6 repelling beads joined by 13 springs

Classical beads a to f move in a plane. Each of the springs ab, ac, ad, ae, bc, bd, be, bf, cd, ce, cf, de, ef has the energy r²/2, and each of the 15 pairs of beads adds −ln r, r being their distance. Springs can cross. Enclose the lowest energy E₀.

Bounds are rounded outwards (lower ones down, upper ones up), the best c down, and energies in other dimensions up. Unless stated otherwise, gaps come from the printed bounds, and shares of the gap are rounded so that they add up.

For any w > 0, −ln r ≥ m(w) − wr²/2 with m = (1 + ln w)/2, and equality at w = 1/r². Giving each pair a weight w leaves Σ m(w) plus a quadratic form in the positions, with the matrix Ω = L − L(w), where L is the springs' graph Laplacian and L(w) that of the weights. So Ω ⪰ 0 proves E₀ ≥ Σ m(w).

Equal weights. The degrees are 4, 5, 5, 4, 5, 3, and det(λ − L) = λ(λ − 3)(λ − 5)(λ − 6)³. Its lowest nonzero root, 3, must cover the eigenvalue 6w of L(w), so w = 0.5 and E₀ ≥ 2.30.

Paths. There are 13, 2 pairs at graph distances D = 1, 2. Try w = c/D². By Cauchy–Schwarz a pair's r² is at most D times the sum of r² along a shortest path, so it loads each spring there by c/D, shared equally among such paths. The loads, divided by c, are
bf cf ef: 1 + (2/3)/2 = 1.3333
ab ac ae bd cd de: 1 + (1/3)/2 = 1.1667
ad bc be ce: 1
Loads up to 1 keep Ω ⪰ 0, so c ≈ 0.7500. The unrounded c gives m ≈ 0.3562, −0.3370 and E₀ ≥ 3.95. Testing Ω directly allows c = 0.8, for 4.44.

Free weights. E is convex in the Gram matrix of the beads, so its minimum in 5 dimensions is easy to find, and its unrounded distances give the best w, here rounded down.
pairs | D | r | w | m | r in 2D
ab ac ae bd cd de | 1 | 1.110 | 0.811 | 0.3953 | 0.89–1.30
ad | 1 | 0.930 | 1.15 | 0.5699 | 0.79
bc be ce | 1 | 0.903 | 1.22 | 0.5994 | 0.63–1.15
bf cf ef | 1 | 1.197 | 0.698 | 0.3202 | 0.95–1.33
af df | 2 | 1.995 | 0.251 | −0.1912 | 2.11
Ω has the diagonal 0.166, 0.24, 0.24, 0.166, 0.24, 0.404, and exact elimination finds only the positive pivots 0.166, 0.02, 0.02, 0.008, 0.004. So E₀ ≥ 5.31. Weights of 14 digits (<0.01 s) give 5.33, and with the best of 150 descents in 2D,
5.33 ≤ E₀ ≤ 5.87.

Relative to the spring energy, which the virial theorem fixes at 7.5, the gap is 48% with equal weights, 26% with paths, 19% with the best c and 7.2% with free weights. The relaxed optimum spans 4 dimensions (numerically), with Σx² = 2.58, 0.432, 0.408, 0.408 along its principal axes. The trial has Σx² = 3.01, 0.974. Of the gap, from unrounded values, 0.2% is the quadratic form Ω, and the tangents lose 99.8%, led by the rows of bc (52.3%), ab (28.6%) and bf (13.3%). The best energies found in 1D (7.63) and in 3D (5.43) obey the same bound.